Effective mass along ∇z from the ground state's density, in a tetragonal lattice with space group P422

In the infinite continuum, H = −∇² + (∇²√ρ)/√ρ has ground state √ρ, where

ρ = 1 + 0.08 C₁ − 0.1 C₂ + 0.5 C₃
C₁ = cos x + cos y
C₂ = cos z
C₃ = sin 2x sin y sin z − sin x sin 2y sin z

The coordinates are the phases of the reciprocal basis vectors, in which ∇² = ∂x² + ∂y² + 1.5∂z². For small k along ∇z the lowest band is φ|k|². Bound φ = m/m*, which is also a mean-field condensate's superfluid fraction at this density.

Bounds are rounded outwards (lower ones down, upper ones up). Percentages come from the printed numbers.

For periodic u, the state √ρ exp(iκ(z + u)) has energy κ²J, where J = ⟨ρ|∇(z + u)|²⟩ is a mean over the cell. The best u is exact to order κ², so φ = min J/1.5. Subdividing the cell proves 0.22 ≤ ρ ≤ 1.78, so φ ≥ 0.22. By Cauchy–Schwarz, any conserved current also gives a lower bound. A uniform one gives φ ≥ 1/⟨1/ρ⟩ ≥ 0.90, and straight streamlines (Leggett) the mean of each line's harmonic mean, φ ≥ 0.92. At fixed z, ρ averages to 1 − 0.1 cos z, so the best u(z) gives the harmonic mean of that, φ ≤ 0.995.

Any u has a residual r = ∇·ρ∇(z + u), and correcting it would lower J by exactly ⟨r (−∇·ρ∇)⁻¹ r⟩. Replacing ρ there by its extremes puts the minimum between J − R/0.22 and J − R/1.78, where R = ⟨r (−∇²)⁻¹ r⟩. These 13 waves are needed, with −∇²f = tf:

wave | t | mean square
f₁ = sin z | 1.5 | 1/2
f₂ = sin 2x sin y cos z − sin x sin 2y cos z | 6.5 | 1/4
f₃ = cos x sin z + cos y sin z | 2.5 | 1/2
f₄ = sin 2x sin y − sin x sin 2y | 5 | 1/2
f₅ = sin 2z | 6 | 1/2
f₆ = cos x cos y sin 2z | 8 | 1/8
f₇ = cos 2x sin 2z + cos 2y sin 2z | 10 | 1/2
f₈ = sin 2x sin y cos 2z − sin x sin 2y cos 2z | 11 | 1/4
f₉ = sin 3x sin y cos z − sin x sin 3y cos z | 11.5 | 1/4
f₁₀ = cos 3x cos y sin 2z + cos x cos 3y sin 2z | 16 | 1/4
f₁₁ = cos 4x sin 2z + cos 4y sin 2z | 22 | 1/2
f₁₂ = cos 3x cos 3y sin 2z | 24 | 1/8
f₁₃ = cos 4x cos 2y sin 2z + cos 2x cos 4y sin 2z | 26 | 1/4

∇z·∇C₁ = 0, ∇z·∇C₂ = −1.5 f₁ and ∇z·∇C₃ = 1.5 f₂. So u = 0 has r = 0.15 f₁ + 0.75 f₂ and R = 0.15²×(1/2)/1.5 + 0.75²×(1/4)/6.5 ≈ 0.02913, giving 0.911 ≤ φ ≤ 0.990, which gains nothing from below. Next vary u in f₁ and f₂.

−∇·(C₁∇f₁) = (3/2) f₃
−∇·(C₂∇f₁) = (3/2) f₅
−∇·(C₃∇f₁) = −(3/2) f₈
−∇·(C₁∇f₂) = (17/4) f₉
−∇·(C₂∇f₂) = (5/2) f₄ + 4 f₈
−∇·(C₃∇f₂) = (3/4) f₅ − f₆ − (5/8) f₇ + 2 f₁₀ − (11/8) f₁₁ − 3 f₁₂ + (13/8) f₁₃

With coefficients c₁ and c₂, J = 1.5 − 0.15 c₁ − 0.375 c₂ + 0.75 c₁² + 1.625 c₂². Near its minimum, u = 0.1 f₁ + 0.12 f₂ has J ≈ 1.47090 and
r = −0.03 f₂ − 0.012 f₃ + 0.03 f₄ − 0.03 f₅ + 0.06 f₆ + 0.0375 f₇ + 0.123 f₈ − 0.0408 f₉ − 0.12 f₁₀ + 0.0825 f₁₁ + 0.18 f₁₂ − 0.0975 f₁₃.
Then R ≈ 0.00137 (its largest parts being 25% from f₈, 16% from f₁₀ and 12% from f₁₂), so 0.9764 ≤ φ ≤ 0.9801. The best u has the symmetry of ∇z·∇ρ, and all such waves up to a cutoff give:

symmetrized waves in u | J/1.5 ≤ | φ ≥ | φ ≤ | width/(1 − φ) | time
8 with t ≤ 6.5 | 0.9805 | 0.9771 | 0.9801 | 15% | 1 ms
18 with t ≤ 11.5 | 0.9802 | 0.9781 | 0.9799 | 8.8% | 15 ms
42 with t ≤ 21.5 | 0.9800 | 0.9785 | 0.9798 | 6.4% | 1 ms
93 with t ≤ 37 | 0.979627 | 0.979529 | 0.979615 | 0.42% | 10 ms
209 with t ≤ 62.5 | 0.9796003 | 0.9795898 | 0.9795990 | 0.045% | 20 ms
463 with t ≤ 105.5 | 0.97959718 | 0.97959646 | 0.97959709 | 0.0031% | 40 ms

So 1.02082785 ≤ m*/m ≤ 1.02082852. Second order in ρ − 1 gives 1 − 0.02913/1.5, which is provably too high, by about 4.8% of 1 − φ. Along ∇x, φ lies in [0.9709, 0.9710], so that direction is heavier.

Changing the modulation gives:

ρ | second order | certified φ
1 + 0.04 C₁ − 0.05 C₂ + 0.25 C₃ | 0.9951 | [0.9950, 0.9951]
1 − 0.1 C₂ + 0.5 C₃ | 0.9806 | [0.9796, 0.9797]
1 + 0.08 C₁ + 0.5 C₃ | 0.9856 | [0.9848, 0.9849]
1 + 0.08 C₁ − 0.1 C₂ | 0.9950 | [0.9949, 0.9950]